Four electrons on a ring with a barrier

Four electrons (ħ = m = 1) move in the continuum on a ring of circumference 12, with −6 ≤ x ≤ 6, in the potential v(x) = χ[−0.5, 0.5], where χ is 1 on its interval and 0 elsewhere. They have the softened Coulomb repulsion w(r) = 2/√(r² + 0.25) along the chord r = (12/π)|sin(πΔx/12)|. E is the lowest singlet without flux. What does a flux Φ of half a quantum do?

Bounds, including those on w and one-electron levels, are rounded outwards (lower ones down, upper ones up). Gaps come from the printed numbers.

The lowest one-electron levels are:
Φ | orbital | free wavenumber | energy to first order in v | certified at least
0 | 1 | 0 | 0 + 0.083 | 0.027
0 | 2, 3 | ±(1/6)π | 0.137 + 0.083 ± 0.080 | 0.140, 0.251
0 | 4, 5 | ±(1/3)π | 0.548 + 0.083 ± 0.069 | 0.560, 0.702
½ | 1, 2 | ±(1/12)π | 0.034 + 0.083 ± 0.082 | 0.035, 0.111
½ | 3, 4 | ±(1/4)π | 0.308 + 0.083 ± 0.075 | 0.315, 0.447
Dropping w gives E ≥ 2 × 0.027 + 2 × 0.140 = 0.334, and w ≥ w(12/π) ≥ 0.519 for each of six pairs raises that to 3.448.

A preliminary trial state gives E ≤ 5.41. Bazley's inequality w ≥ P[P(w + c)⁻¹P]⁻¹P − c holds for any projection P and shift c > 0. If P keeps the orbital products with energy under the cutoff 5.41 + 6c, all others stay at or above 5.41, and a finite matrix gives the bound. Projected singly, the pairs in the orbitals (1,1,2,2), even or odd under exchange, would trade means for harmonic means:
pair | number | ⟨w⟩ | 1/⟨1/(w + 0.02)⟩ − 0.02
(1,1) even | 1 | 1.308 | 0.897
(1,2) odd | 3 | 1.150 − 0.493 ≈ 0.657 | 0.614
(1,2) even | 1 | 1.150 + 0.493 ≈ 1.643 | 1.157
(2,2) even | 1 | 1.287 | 0.824
First order is about 0.334 + 1.308 + 3 × 0.657 + 1.643 + 1.287 ≈ 6.543. The cutoff 5.53 keeps 589 singlets and gives 5.336. The best trial state's main configurations in the first eight orbitals have these uncertified weights.
orbitals | energy | in that matrix's lowest state | in the best trial state
(1,1,2,2) | 2 × 0.027 + 2 × 0.140 = 0.334 | 0.2694 | 0.2851
(2,2,3,3) | 2 × 0.140 + 2 × 0.251 = 0.782 | 0.1509 | 0.1400
(1,2,3,4) | 0.027 + 0.140 + 0.251 + 0.560 = 0.978 | 0.1271 | 0.1269
(1,2,2,3) | 0.027 + 2 × 0.140 + 0.251 = 0.558 | 0.1293 | 0.1261
(1,2,2,5) | 0.027 + 2 × 0.140 + 0.702 = 1.009 | 0.0637 | 0.0619
(1,1,4,4) | 2 × 0.027 + 2 × 0.560 = 1.174 | 0.0653 | 0.0607
(1,3,4,4) | 0.027 + 0.251 + 2 × 0.560 = 1.398 | 0.0335 | 0.0336
all others | – | 0.1608 | 0.1657

Rayleigh–Ritz gives upper bounds, and gaps are relative to w's effect, 5.01.
c | cutoff | states | lower | upper | gap | time
0.02 | 5.53 | 589 | 5.3360 | 5.3412 | 0.10% | 0.32 s
0.5 | 8.41 | 1426 | 5.3385 | 5.3402 | 0.034% | 1.7 s
At the fixed cutoff 5.53, c = 0.001 gives 5.3360, c = 0.01 gives 5.3360, c = 0.02 gives 5.3360 and c = 0.022 gives 5.3360. Altogether 5.3385 ≤ E ≤ 5.3402.

The same method encloses the other states.
state | bound without w | main orbitals and weight | lower | upper | minus E
lowest triplet at Φ = 0 | 0.445 | (1,1,2,3), 51% | 5.3175 | 5.3198 | [−0.0227, −0.0187]
lowest quintet at Φ = 0 | 0.978 | (1,2,3,4), 92% | 5.43587 | 5.43626 | [0.09567, 0.09776]
lowest singlet at Φ = ½ | 0.292 | (1,1,2,2), 46% | 5.2929 | 5.2941 | [−0.0473, −0.0444]
lowest triplet at Φ = ½ | 0.496 | (1,2,2,3), 34% | 5.3630 | 5.3660 | [0.0228, 0.0275]
lowest quintet at Φ = ½ | 0.908 | (1,2,3,4), 92% | 5.37678 | 5.37720 | [0.03658, 0.03870]
The flux lowers the ground state by between 0.0234 and 0.0269. The ground state is a triplet at Φ = 0 and a singlet at Φ = ½.

Other repulsions give:
w | ground state at Φ = 0 | at Φ = ½ | shift
0.2/√(r² + 0.25) | singlet [0.9321, 0.9338] | singlet [0.8792, 0.8808] | [−0.0546, −0.0513]
0.5/√(r² + 0.25) | singlet [1.7580, 1.7619] | singlet [1.6983, 1.7018] | [−0.0636, −0.0562]
1/√(r² + 0.25) | triplet or singlet [3.0156, 3.0241] | singlet [2.9609, 2.9657] | [−0.0632, −0.0499]
3/√(r² + 0.25) | triplet [7.5210, 7.5223] | singlet [7.50908, 7.50972] | [−0.01322, −0.01128]